Density-matrix conditions for a 12-site piece of the triangular lattice in the Hubbard model

The sites, with one orbital each, lie on a triangular grid:

   1
 2   3   4       5
       6   7   8   9
            10  11
              12

The 19 nearest-neighbour bonds are 1–2–3–4, 6–7–8–9, 10–11–12, 1–3, 3–6, 4–6, 4–7, 5–8, 5–9, 7–10, 8–10, 8–11, 9–11 and 10–12. The Hamiltonian is H = −t Σ hᵢⱼ + U Σ nᵢ↑nᵢ↓, where hᵢⱼ = Σσ (c†ᵢσ cⱼσ + h.c.) hops along a bond. Here t = 1 and U = 2, so energies are in units of t.

We bound E₀, the lowest energy of this finite lattice model with 11 electrons and any spin, by minimizing ⟨H⟩ under conditions that every two-electron density matrix obeys. The dual solutions are verified in interval arithmetic.

Bounds are rounded outwards (lower ones down, upper ones up). Gaps, gains and their percentages come from the printed numbers.

The one-electron levels are −3.561, −2.736, −1.538, −1.235, −0.162, 0.573, 1 (twice), 1.163, 1.586, 1.757 and 2.153, so 11 free electrons leave an open shell, with one in the orbital at 0.573. The best determinant found gives E₀ ≤ −12.935 and a Lanczos vector of spin 1/2 over 731,808 determinants gives E₀ ≤ −13.519, a correlation energy of 0.584.

Averaged over spin rotations and the four permutations of the sites that preserve H, the one- and two-electron density matrices have 2967 distinct entries, which fix ⟨H⟩ and are tied by ⟨Σnᵢ⟩ = 11 and ⟨c†c(Σnᵢ − 11)⟩ = 0. Condition D asks for ⟨A†A⟩ ≥ 0 for every combination A of products cc, which gives blocks of 78 singlet and 66 triplet pairs. Alone, it lets all 55 electron pairs take the ground state of two electrons with the one-body terms divided by 10. That energy is at least −0.6502 for a singlet and −0.6297 for a triplet, so E₀ ≥ 55×(−0.6502) = −35.7610. This puts 9.57 electrons in one orbital.

Q does the same for c†c†, and G for c†c less a constant, with 144 charge and 144 spin operators. T1 and T2 ask for ⟨A†A + AA†⟩ ≥ 0 with A made of ccc or of c†cc, in which three-electron terms cancel. Here their terms lie on at most two sites or on one of the 31 connected triples. Symmetry splits the blocks further.

conditions | largest block | seconds | E₀ ≥ | gap/correlation energy
DQ | 57 | 7.0 | −15.297 | 304%
DG | 102 | 14 | −13.935 | 71%
DQG | 102 | 18 | −13.820 | 52%
DQG + T1 | 139 | 20 | −13.743 | 38%
DQG + T2 terms within a bond | 102 | 16 | −13.820 | 52%
DQG + T2 terms on any two sites | 286 | 22 | −13.766 | 42%
DQG + T1 + T2 | 427 | 65 | −13.640 | 21%

The optima found violate the missing conditions by these lowest eigenvalues, for A with a unit vector of coefficients over distinct products of spin orbitals.

optimum | Q (singlet, triplet) | G (charge, spin) | T1 (spin ½, 3/2) | T2 (spin ½, 3/2)
D | −4.3, −4.3 | −14, −43 | −3.8, −3.2 | −26, −25
DQ | imposed | −0.26, −0.34 | −0.082, −0.031 | −0.38, −0.33
DG | −0.037, −0.014 | imposed | −0.019, −0.0072 | −0.027, −0.015
DQG | imposed | imposed | −0.018, −0.0053 | −0.027, −0.015
DQG + T1 | imposed | imposed | imposed | −0.012, −0.012

A most violated T2 operator at the DQG optimum has 0.4%, 70.0% and 29.6% of its weight on one, two and three sites. Of the 0.180 that T1 and T2 gain together, T1 alone brings 43% and T2 within bonds 0%. Taking one block out of DQG lowers its unrounded bound by 0.297 for G's spin block, 0.090 for D's singlets, 0.067 for Q's singlets, 0.034 for G's charge block, 0.005 for Q's triplets and 0.001 for D's triplets. Some of the uncertified optimal moments compare with the symmetry-averaged trial state's as follows.

moment | DQ | DQG | all five | trial state
⟨n₁⟩ | 0.867 | 0.839 | 0.832 | 0.818
⟨n₃⟩ | 0.840 | 0.830 | 0.821 | 0.799
⟨n₄⟩ | 0.857 | 0.789 | 0.773 | 0.760
⟨n₅⟩ | 0.987 | 1.054 | 1.078 | 1.107
⟨n₇⟩ | 0.992 | 1.014 | 1.015 | 1.017
⟨n₁↑n₁↓⟩ | 0.035 | 0.098 | 0.103 | 0.103
⟨n₃↑n₃↓⟩ | 0.037 | 0.100 | 0.120 | 0.125
⟨n₄↑n₄↓⟩ | 0.032 | 0.088 | 0.094 | 0.095
⟨n₅↑n₅↓⟩ | 0.065 | 0.147 | 0.171 | 0.189
⟨n₇↑n₇↓⟩ | 0.094 | 0.181 | 0.199 | 0.211
⟨h₁₂⟩ | 1.440 | 1.478 | 1.504 | 1.533
⟨h₁₃⟩ | 0.868 | 0.889 | 0.894 | 0.911
⟨h₃₄⟩ | 0.844 | 0.855 | 0.871 | 0.882
⟨h₄₆⟩ | 1.235 | 1.365 | 1.403 | 1.449
⟨h₄₇⟩ | 0.591 | 0.622 | 0.626 | 0.603
⟨S₁·S₂⟩ | −0.719 | −0.340 | −0.340 | −0.340
⟨S₁·S₃⟩ | −0.235 | −0.110 | −0.095 | −0.092
⟨S₃·S₄⟩ | −0.243 | −0.101 | −0.093 | −0.087
⟨S₄·S₆⟩ | −0.547 | −0.271 | −0.273 | −0.283
natural occupation 5 | 1.920 | 1.893 | 1.897 | 1.924
natural occupation 6 | 0.656 | 0.868 | 0.922 | 0.997
natural occupation 7 | 0.239 | 0.107 | 0.080 | 0.051

As the electron number N varies, the first three rungs give these lower bounds.

N | best determinant | trial spin | E₀ ≤ | DQ | DG | DQG | last gap/correlation energy
7 | −14.928 | 1/2 | −15.251 | −15.975 | −15.341 | −15.316 | 20%
8 | −15.463 | 0 | −15.925 | −16.931 | −16.010 | −15.984 | 13%
9 | −14.975 | 1/2 | −15.493 | −16.888 | −15.722 | −15.670 | 34%
10 | −14.261 | 0 | −14.907 | −16.487 | −15.121 | −15.074 | 26%
11 | −12.935 | 1/2 | −13.519 | −15.297 | −13.935 | −13.820 | 52%
12 | −11.245 | 1 | −11.792 | −13.638 | −12.391 | −12.193 | 73%
13 | −9.514 | 1/2 | −9.969 | −11.623 | −10.628 | −10.339 | 81%